Ising triangular-lattice fragment of five spins with a uniform cavity mode

With Pauli matrices X, Y, Z, and no cut-off on the quanta, whose energy is the unit,
H = h + a†a + gV(a + a†), g = 0.4,
h = Z₁ + Z₂ + Z₃ + Z₄ + Z₅ + 0.25(Z₁Z₂ + Z₁Z₃ + Z₂Z₃ + Z₂Z₄ + Z₂Z₅ + Z₃Z₄ + Z₄Z₅),
V = X₁ + X₂ + X₃ + X₄ + X₅.
Enclose the lowest energy E.

Bounds, which may include a small safety margin, are rounded outwards (lower ones down, upper ones up). Gaps come from the printed numbers.

h has the lowest level −3.250. With |A|² = A†A, dropping |a + gV|² leaves h − 0.16V² ≥ −5.376, where
V² = 5 + 2(X₁X₂ + X₁X₃ + X₁X₄ + X₁X₅ + X₂X₃ + X₂X₄ + X₂X₅ + X₃X₄ + X₃X₅ + X₄X₅).
The bound ignores the commutators
C = [h, V] = 2i(Y₁ + Y₂ + Y₃ + Y₄ + Y₅) + 0.5i(Y₁Z₂ + Z₁Y₂ + Y₁Z₃ + Z₁Y₃ + Y₂Z₃ + Z₂Y₃ + Y₂Z₄ + Z₂Y₄ + Y₂Z₅ + Z₂Y₅ + Y₃Z₄ + Z₃Y₄ + Y₄Z₅ + Z₄Y₅),
D = [V, C] = −4(Z₁ + Z₂ + Z₃ + Z₄ + Z₅) + 2(Y₁Y₂ − Z₁Z₂ + Y₁Y₃ − Z₁Z₃ + Y₂Y₃ − Z₂Z₃ + Y₂Y₄ − Z₂Z₄ + Y₂Y₅ − Z₂Z₅ + Y₃Y₄ − Z₃Z₄ + Y₄Y₅ − Z₄Z₅),
C†C = 23.5 + 4(Z₁ + Z₅) + 8Z₂ + 6(Z₃ + Z₄) + 0.5(X₁X₂ + Z₁Z₂ + X₁X₃ + Z₁Z₃ + Z₁Z₅ + X₂X₃ + X₂X₄ + X₂X₅ + Z₂Z₅ + X₃X₄ + Z₃Z₄ + X₄X₅ + Z₄Z₅) + 8.5(Y₁Y₂ + Y₁Y₃ + Y₁Y₅ + Y₂Y₅ + Y₃Y₄ + Y₄Y₅) + 9(Y₁Y₄ + Y₂Y₃ + Y₂Y₄ + Y₃Y₅) + Z₁Z₄ + Z₂Z₃ + Z₂Z₄ + Z₃Z₅ + 4(Y₁Y₂Z₃ + Y₁Z₂Y₃ + Z₁Y₂Y₃ + Y₁Z₂Y₄ + Y₁Z₂Y₅ + Y₁Z₃Y₄ + Y₂Y₃Z₄ + Y₂Z₃Y₄ + Z₂Y₃Y₄ + Z₂Y₃Y₅ + Y₂Y₄Z₅ + Y₂Z₄Y₅ + Z₂Y₄Y₅ + Y₃Z₄Y₅) + 2(Y₁Y₂Z₄ + Z₁Y₂Y₄ + Y₁Y₂Z₅ + Z₁Y₂Y₅ + Y₁Y₃Z₄ + Z₁Y₃Y₄ + Y₁Z₃Y₅ + Z₁Y₃Y₅ + Y₁Y₄Z₅ + Y₁Z₄Y₅ + Y₂Y₃Z₅ + Y₂Z₃Y₅ + Y₃Y₄Z₅ + Z₃Y₄Y₅) + 0.5(Y₁Y₂Z₃Z₄ + Y₁Z₂Y₃Z₄ + Z₁Y₂Z₃Y₄ + Z₁Z₂Y₃Y₄ + Y₁Y₂Z₃Z₅ + Y₁Z₂Z₃Y₅ + Z₁Y₂Y₃Z₅ + Z₁Z₂Y₃Y₅ + Y₁Z₂Y₄Z₅ + Y₁Z₂Z₄Y₅ + Z₁Y₂Y₄Z₅ + Z₁Y₂Z₄Y₅ + Y₁Z₃Y₄Z₅ + Y₁Z₃Z₄Y₅ + Z₁Y₃Y₄Z₅ + Z₁Y₃Z₄Y₅ + Y₂Y₃Z₄Z₅ + Y₂Z₃Z₄Y₅ + Z₂Y₃Y₄Z₅ + Z₂Z₃Y₄Y₅) + Y₁Z₂Z₃Y₄ + Z₁Y₂Y₃Z₄ + Y₂Z₃Y₄Z₅ + Z₂Y₃Z₄Y₅.

Eigenstates have ⟨[H, Va]⟩ = ⟨(C − V)a − gV²⟩ = 0. Adding cg times this and its adjoint turns the square into |a + g(1 − c)V − gcC|², and leaves h − g²[(1 + c²)V² − c(1 − c)D + c²C†C]. Its lowest level, a lower bound on E for any c, is at least −5.331 at c = 0.03, −5.308 at 0.05, −5.277 at 0.1, −5.285 at 0.15 and −5.353 at 0.2 (near the best of eleven values tried, 10 ms in all). For c = 0.1 the operator is
h − 0.1616V² + 0.0144D − 0.0016C†C.

The adiabatic bound works with the coordinate q = (a + a†)/2 instead. The zero-point energy of an oscillator of frequency κ gives a†a ≥ (1 − κ²)q² − (1 − κ)/2, and what is left can be minimized at each q. The lowest level of h + 0.8qV is concave in q, so it lies above its chords, and its slope is at most 4 in size. At q = 0, ±0.4, …, ±2.4 it is at least −3.251, −3.926, −5.019, −6.295, −7.669, −9.102, −10.573. With κ = 0.1 the worst piece is −1.937 − 3.5825q + 0.99q² − 0.45, at q ≈ 1.809, so E ≥ −5.628. A finer and wider grid gives −5.622 at κ = 0.1, and a coherent state at q = 1.8 gives E ≤ −5.138.

Ritz gives −3.799 with 1 quantum, −4.264 with 2, −4.825 with 4, −5.148 with 8 and −5.1720628 with 16. From below, E ≥ x if every 32×32 pivot Fₙ = h + n − x − (n + 1)g²VFₙ₊₁⁻¹V is positive, where a completed square shows Fₙ ≥ n/2 for large n. With that and Ritz at 31 quanta, E is in [−5.1720645, −5.1720644] (80 ms). Relative to the shift from h's level (≈ 1.92) the gaps are 11% (square), 5.5% (commutator) and 23% (adiabatic).

uncertified means | h | V² | D | C†C
lowest level at c = 0 | −2.27 | 19.39 | 10.74 | 11.35
at c = 0.1 | −2.15 | 20.12 | 9.88 | 12.13
Ritz state, with ⟨a†a⟩ ≈ 3.1 | −1.97 | 20.60 | 7.81 | 17.46

As g varies, with the lower bounds on the left:
g | square | commutator (c) | adiabatic (κ) | E | coherent state
0.1 | −3.304 | −3.297 (0.2) | −3.400 (0.82) | [−3.286, −3.285] | −3.261
0.2 | −3.521 | −3.482 (0.15) | −3.695 (0.45) | [−3.436, −3.435] | −3.352
0.3 | −4.145 | −4.037 (0.15) | −4.343 (0.15) | [−3.947, −3.946] | −3.885
0.4 | −5.376 | −5.277 (0.1) | −5.622 (0.1) | [−5.173, −5.172] | −5.138
0.6 | −9.743 | −9.685 (0.05) | −10.106 (0.05) | [−9.621, −9.620] | −9.607
0.8 | −16.451 | −16.413 (0.03) | −16.869 (0) | [−16.373, −16.372] | −16.366